Gap of an XYZ ferromagnet at its factorizing field on the centred square lattice

Spins ½ sit on the centred square lattice (each corner site has 4 axial bonds and 4 diagonal bonds; each centre site has 4 diagonal bonds). H sums a term h over the bonds: P + Q on axial bonds and 2P + 2Q on diagonal bonds, where P projects on 3|↑↑⟩ − 4|↓↓⟩ and Q on the singlet. Bound the least nonzero level Δ in the limit of large tori.

All bounds are rounded outwards (lower ones down, upper ones up). The percentage width comes from the printed bounds.

In Pauli matrices, h = 1/2 − (49/100)XX′ − (1/100)YY′ − (7/100)(Z + Z′) on axial bonds and h = 1 − (49/50)XX′ − (1/50)YY′ − (7/50)(Z + Z′) on diagonal bonds. The two uniform products of |↑⟩ ± (√3/2)|↓⟩ have zero energy, and overlap by 1/7 per site. This H also governs the second moments of a random circuit of Haar gates on sites of dimension 7.

Upper bounds. Call one ground state's spin 0 and the orthogonal spin 1. Then h on axial bonds gives 01 the energy 49/50 and 11 the energy 1/25, with amplitude −1/50 for 01 ↔ 10 and −2√3/25 for 01 ↔ 11; h on diagonal bonds gives 01 the energy 49/25 and 11 the energy 2/25, with amplitude −1/25 for 01 ↔ 10 and −4√3/25 for 01 ↔ 11. Waves of a few flips become orthogonal to both ground states on large tori. One flip spread evenly over all sites costs 2 × 24/25 + 4 × 48/25 = 48/5. The normalized uniform waves of one flip on corner sites, one flip on centre sites, two on axial bonds and two on diagonal bonds have the matrix [[292/25,−4/25,−4√6/25,−8√3/25], [−4/25,196/25,0,−8√3/25], [−4√6/25,0,108/5,−2√2/25], [−8√3/25,−8√3/25,−2√2/25,393/25]], whose lowest level gives Δ ≤ 7.7910. The best one-flip Bloch wave found gives Δ ≤ 7.834. Bloch waves of all configurations within 1, 2 moves of one flip (8, 50 per cell, 0.05 s) give 7.7910, 7.7904, and 99.4% of the best one's weight is on single flips. Allowing up to 4 moves gains nothing in the first 5 digits.

Lower bounds come from H² ≥ γH. In H², products of disjoint bonds are ≥ 0, and adjacent ones obey {h,h′} ≥ −c(h + h′), with c set by the worse parity sector of three spins:
axial then axial, on ↑↑↑, ↓↓↑, ↓↑↓, ↑↓↓: h + h′ = [[36,−24,0,−24], [−24,57,−25,0], [0,−25,50,−25], [−24,0,−25,57]]/50, {h,h′} = [[648,−1032,1200,−1032], [−1032,1600,−1425,1201], [1200,−1425,1250,−1425], [−1032,1201,−1425,1600]]/2500, c = 7/50
axial then diagonal, on ↑↑↑, ↓↓↑, ↓↑↓, ↑↓↓: h + h′ = [[54,−24,0,−48], [−24,82,−50,0], [0,−50,75,−25], [−48,0,−25,89]]/50, {h,h′} = [[648,−1032,1200,−1032], [−1032,1600,−1425,1201], [1200,−1425,1250,−1425], [−1032,1201,−1425,1600]]/1250, c = 7√2/50 ≤ 0.198
diagonal then diagonal, on ↑↑↑, ↓↓↑, ↓↑↓, ↑↓↓: h + h′ = [[36,−24,0,−24], [−24,57,−25,0], [0,−25,50,−25], [−24,0,−25,57]]/25, {h,h′} = [[648,−1032,1200,−1032], [−1032,1600,−1425,1201], [1200,−1425,1250,−1425], [−1032,1201,−1425,1600]]/625, c = 7/25
Also h² = h on axial bonds and h² = 2h on diagonal bonds. So the weakest bonds, the axial ones, are left with γ = 1 − 6 × 0.14 − 8 × 0.198 ≈ −1.4, which proves nothing.

Knabe's argument squares the star of bonds at each site, which counts each adjacent pair once and each h² twice. The star of 8 at corner sites has gap ≥ 0.977 and the star of 4 at centre sites has gap ≥ 1.921 (a root of 625x³ − 7150x² + 24553x − 25212). Then the weakest bonds, the diagonal ones, are left with γ = 0.977 + 1.921 − 2, and Δ ≥ 0.898.
The triangles of bonds have gap (84 − √305)/25 ≥ 2.661. Square each instead, correct the count of h², and pay c for the adjacent pairs left over. Then the weakest bonds, the diagonal ones, are left with γ = 2 × 2.661 − 2 − 4 × 0.28 − 2 × 0.198, and Δ ≥ 1.806.

A semidefinite program instead splits H² − γH, sharing out its nearby products and each P and Q among clusters so that every cluster's operator is ≥ 0:
clusters added | shapes so far | unknown weights | Δ ≥ | seconds
three connected sites | 7 | 18 | 2.17 | 0.03
a site with its neighbours and all their mutual bonds | 9 | 54 | 7.776 | 6
loops of 3 and 4 sites | 10 | 58 | 7.776 | 6
all connected sets of 4 | 31 | 245 | 7.776 | 7
all connected sets of 5 | 123 | 1630 | 7.7889 | 16
two loops with a common bond, up to 7 sites | 124 | 1644 | 7.7890 | 17
Without the products of disjoint bonds, the last row would give 4.40.

So 7.7890 ≤ Δ ≤ 7.7904, a width of 0.018% of the upper bound.